Charge transfer with four strictly correlated electrons on 7 sites of a triangular lattice

A finite lattice model has four electrons, at most one per site. Along two unit vectors at 60°, the sites are A (2,0), B (3,0), C (0,1), D (1,1), E (2,1), F (0,2), G (2,2):

     A B
  C D E
   F   G

The Coulomb pair energy 100/r is rounded to w = 100, 58, 50, 38 at squared distances r² = 1, 3, 4, 7. For 0 ≤ x ≤ 0.7 the mean occupations are ρ = A 0.9 − x, B 0.2 + x, C 0.4, D 0.8, E 1 − x, F 0.3 + x, G 0.4. A plan is a mixture of configurations (lists of occupied sites) with these means, and V(x) is the least mean repulsion of any plan.

The pair energies are
    B  C   D   E   F   G
A 100 58 100 100  50  50
B     38  58 100  38  58
C        100  50 100  38
D            100 100  58
E                 58 100
F                     50

Lower bounds. For a potential u on the sites, let c be the least of repulsion minus summed u over the 35 configurations. Averaging over a plan gives V(x) ≥ c + Σ u_i ρ_i(x), a line of slope u_B + u_F − u_A − u_E. Each u below is optimal at the stated x, and a configuration that attains c is in brackets.
1. At x = 0, u = (112, 50, 0, 112, 134, 0, 0) has c = 446 − 296 = 150 (ABCE) and Σuρ = 334.4 − 196x, so V ≥ 484.4 − 196x.
2. At x = 0.7, u = (84, 52, 72, 142, 92, 84, 0) has c = 446 − 362 = 84 (ABDF) and Σuρ = 345.6 − 40x, so V ≥ 429.6 − 40x.
3. Lines 1 and 2 cross at x ≈ 0.35, where u = (86, 36, 12, 100, 96, 20, 0) has c = 424 − 222 = 202 (ABDG) and Σuρ = 271.4 − 126x, so V ≥ 473.4 − 126x.
4. Lines 1 and 3 cross at x ≈ 0.16, where u = (78, 24, 0, 112, 108, 8, 8) has c = 424 − 222 = 202 (ABDG) and Σuρ = 278.2 − 154x, so V ≥ 480.2 − 154x.
5. Lines 2 and 3 cross at x ≈ 0.51, where u = (84, 38, 72, 156, 92, 84, 0) has c = 446 − 362 = 84 (ABDF) and Σuρ = 354 − 54x, so V ≥ 438 − 54x.
6. Lines 3 and 4 cross at x ≈ 0.24, where u = (90, 36, 12, 104, 100, 20, 0) has c = 424 − 230 = 194 (ABDG) and Σuρ = 282.2 − 134x, so V ≥ 476.2 − 134x.
7. Lines 3 and 5 cross at x ≈ 0.49, where u = (84, 38, 16, 100, 92, 28, 0) has c = 446 − 250 = 196 (ABDF) and Σuρ = 270 − 110x, so V ≥ 466 − 110x.
8. Lines 3 and 7 cross at x ≈ 0.46, where u = (87, 38, 13, 100, 95, 22, 0) has c = 446 − 247 = 199 (ABDF) and Σuρ = 272.7 − 122x, so V ≥ 471.7 − 122x.
9. Lines 3 and 8 cross at x ≈ 0.43, where u = (88, 38, 14, 102, 96, 22, 0) has c = 446 − 250 = 196 (ABDF) and Σuρ = 276.6 − 124x, so V ≥ 472.6 − 124x.

Upper bounds. At both ends, and wherever the highest line changes, a plan attains it:
x = 0: 0.3 ADEF + 0.3 ADEG + 0.1 ABCE + 0.1 ACDE + 0.1 ACEG + 0.1 BCDE costs 0.3·508 + 0.3·508 + 0.1·446 + 0.1·508 + 0.1·396 + 0.1·446 = 484.4.
Lines 1 and 4, x = 4.2/42 = 0.1: 0.4 ADEF + 0.2 ACEG + 0.2 BCDE + 0.1 ABDG + 0.1 ADEG costs 0.4·508 + 0.2·396 + 0.2·446 + 0.1·424 + 0.1·508 = 464.8.
Lines 4 and 6, x = 4/20 = 0.2: 0.3 ADEF + 0.2 ACEG + 0.2 BCDE + 0.1 ABDG + 0.1 ADFG + 0.1 BDEF costs 0.3·508 + 0.2·396 + 0.2·446 + 0.1·424 + 0.1·408 + 0.1·454 = 449.4.
Lines 6 and 3, x = 2.8/8 = 0.35: 0.25 ADFG + 0.25 BDEF + 0.2 BCDE + 0.15 ACEF + 0.1 ABDG + 0.05 ACEG costs 0.25·408 + 0.25·454 + 0.2·446 + 0.15·416 + 0.1·424 + 0.05·396 = 429.3.
Lines 3 and 9, x = 0.8/2 = 0.4: 0.3 BDEF + 0.2 ACEF + 0.2 ADFG + 0.1 ABDG + 0.1 BCDE + 0.1 BCDG costs 0.3·454 + 0.2·416 + 0.2·408 + 0.1·424 + 0.1·446 + 0.1·350 = 423.
Lines 9 and 8, x = 0.9/2 = 0.45: 0.35 BDEF + 0.2 ACEF + 0.2 BCDG + 0.15 ADFG + 0.05 ABDF + 0.05 ABDG costs 0.35·454 + 0.2·416 + 0.2·350 + 0.15·408 + 0.05·446 + 0.05·424 = 416.8.
Lines 8 and 7, x = 5.7/12 = 0.475: 0.35 BDEF + 0.225 BCDG + 0.175 ACEF + 0.15 ADFG + 0.075 ABDF + 0.025 ABFG costs 0.35·454 + 0.225·350 + 0.175·416 + 0.15·408 + 0.075·446 + 0.025·346 = 413.75.
Lines 7 and 5, x = 28/56 = 0.5: 0.3 BDEF + 0.2 ACEF + 0.2 BCDG + 0.1 ABDF + 0.1 ADFG + 0.1 BDFG costs 0.3·454 + 0.2·416 + 0.2·350 + 0.1·446 + 0.1·408 + 0.1·362 = 411.
Lines 5 and 2, x = 8.4/14 = 0.6: 0.3 BDFG + 0.2 ACEF + 0.2 BDEF + 0.1 ABDF + 0.1 BCDF + 0.1 BCDG costs 0.3·362 + 0.2·416 + 0.2·454 + 0.1·446 + 0.1·434 + 0.1·350 = 405.6.
x = 0.7: 0.4 BDFG + 0.2 BCDF + 0.1 ABDF + 0.1 ACEF + 0.1 BCEF + 0.1 BDEF costs 0.4·362 + 0.2·434 + 0.1·446 + 0.1·416 + 0.1·384 + 0.1·454 = 401.6.
Mixing neighbouring plans attains it in between, so V is exact throughout. Its greatest sag below its end-to-end chord is 14.46, and relative to that the largest gap was 94% with 2 lines, 17% with 3, 8.8% with 4, 5.9% with 5, 3.2% with 6, 1.0% with 7 and 0.35% with 8.

At a kink two potentials are optimal, so their difference stops a combination of counts n from fluctuating:
x | slope | in every optimal plan
0.1 | −196 → −154 | 17n(FG) + 13n(CD) − 4n(A) = 26, and also n(ABE) = 2
0.2 | −154 → −134 | n(DEG) = 2
0.35 | −134 → −126 | n(ADE) = 2
0.4 | −126 → −124 | n(EG) = 1
0.45 | −124 → −122 | n(BFG) − n(D) = 1
0.475 | −122 → −110 | 2n(F) + n(C) − n(AE) = 1
0.5 | −110 → −54 | n(CDF) = 2
0.6 | −54 → −40 | n(B) − n(D) = 0
For any bias b between −110 and −54, V(x) − bx is least at x = 0.5.